Anharmonic zero-point energy of singlet GeCl₂

In dimensionless normal coordinates q ∈ ℝ³, without rotational and Coriolis terms, model singlet GeCl₂ by H = Σωᵢ(pᵢ² + qᵢ²)/2 + V₃ + V₄ + 0.004Σqᵢ⁶, with pᵢ = −i∂ᵢ. In cm⁻¹, ω₁ = 392 (Ge–Cl stretch), ω₂ = 370 (Ge–Cl stretch) and ω₃ = 151 (bend), and

V₃ = −11q₁³ − 5.5q₁²q₃ − 37q₁q₂² + 1.9q₁q₃² − 3.5q₃³,
V₄ = 0.38q₁⁴ + 3.1q₁²q₂² − 0.49q₁²q₃² + 0.58q₂⁴ − 1.1q₂²q₃² + 0.16q₃⁴.

These are the leading terms, rounded, of a fit to B3LYP/def2-TZVPP gradients, and the sextic wall is added by hand. Bound the lowest eigenvalue E. All claims are about this model, not about experiment.

Bounds, including any figure marked "at least", are rounded outwards (lower ones down, upper ones up), and the threshold for t is rounded up. Widths and percentages come from the printed numbers.

The wall is needed. Without it, the potential along q = t(0, 1, 1) is 260.5t² − 3.5t³ − 0.36t⁴, negative beyond t = 22.5, so a wave packet moved out there has arbitrarily low energy.

The harmonic ground state has energy 456.5, plus ¾(0.38 + 0.58 + 0.16) + ¼(3.1 − 0.49 − 1.1) = 1.2175 from V₄ and 0.0225 from the wall. So E ≤ 457.74. At second order, V₃'s mean slopes lower this by 34.05²/784 + 8²/302 = 1.691, and its three-quantum states by 0.409 (0.302 from q₁q₂²). The result, 455.640, is no bound.

For polynomials Wᵢ(q), ‖(∂ᵢ + Wᵢ)ψ‖² ≥ 0 says that pᵢ² ≥ ∂ᵢWᵢ − Wᵢ². So E ≥ L if the potential plus Σωᵢ(∂ᵢWᵢ − Wᵢ²)/2 − L is a sum of squares. A semidefinite program finds W and Gram matrices of sizes 13 and 7, which are then made exact and checked. The slack is the distance from L to the best upper bound, 455.657, relative to the 2.08 by which the harmonic state lies above that.

terms in Wᵢ | coefficients | L | slack | time
linear | 7 | 354.5 | 4860% | 100 ms
linear, and qᵢ², qᵢ³ | 12 | 425.9 | 1430% | 100 ms
any quadratic (without qᵢ³) | 17 | 451.9 | 181% | 90 ms
cubic in qᵢ and one other mode | 30 | 455.47 | 9.0% | 100 ms
any cubic | 33 | 455.47 | 9.0% | 100 ms

Ritz's method gives E ≤ 456.059 with up to 2 quanta (10 states) and 455.657 with up to 4 quanta (35 states). Up to 14 quanta change none of these digits.

The last certificate's largest terms are

W₁ ≈ 0.999q₁ − 0.058 − 0.032q₂² − 0.028q₁² − 0.009q₁q₃
W₂ ≈ q₂ − 0.066q₁q₂ + 0.003q₂q₃ + 0.002q₁²q₂ − 0.001q₂q₃²
W₃ ≈ 0.999q₃ − 0.031 − 0.023q₃² − 0.013q₁² − 0.009q₂²

To first order, −37q₁q₂² calls for 2·(−37)/1132 = −0.065 as the coefficient of q₁q₂ in W₂; the optimum has −0.066. The dual program is a relaxation: it minimizes the energy over moments of q that obey just these inequalities. The next table gives the fall in L when one Wᵢ alone is kept linear, and uncertified moments for linear W / cubic W / the best Ritz state.

mode | loss | ⟨q⟩ | ⟨q²⟩ | ⟨q⁴⟩
1 (392) | 26 | 0.036 / 0.087 / 0.087 | 0.635 / 0.511 / 0.510 | 23.35 / 0.67 / 0.79
2 (370) | 8.9 | 0 | 0.663 / 0.503 / 0.503 | 29.43 / 0.62 / 0.76
3 (151) | 5.7 | 0.048 / 0.054 / 0.054 | 0.691 / 0.506 / 0.506 | 36.22 / 0.76 / 0.77

Of the first row's slack, the second row (one-mode terms) removes 71%, and the fourth (those and pairs of modes) 99.82%. For this model of singlet GeCl₂, 455.47 ≤ E ≤ 455.657, a width of 0.041% of E. The harmonic value 456.5 is too high by at least 0.84, and the second-order one is not excluded. With the wall raised from 0.004, the same methods give [455.59, 455.71] (width 0.12) at 0.012 and [455.73, 455.87] (width 0.14) at 0.04.

Gaps and ratios use the printed bounds unless stated. Intermediate decimals and uncertified values are each rounded from full precision. The final lower bound is the row 'any cubic', and needs its whole certificate, not just the terms printed.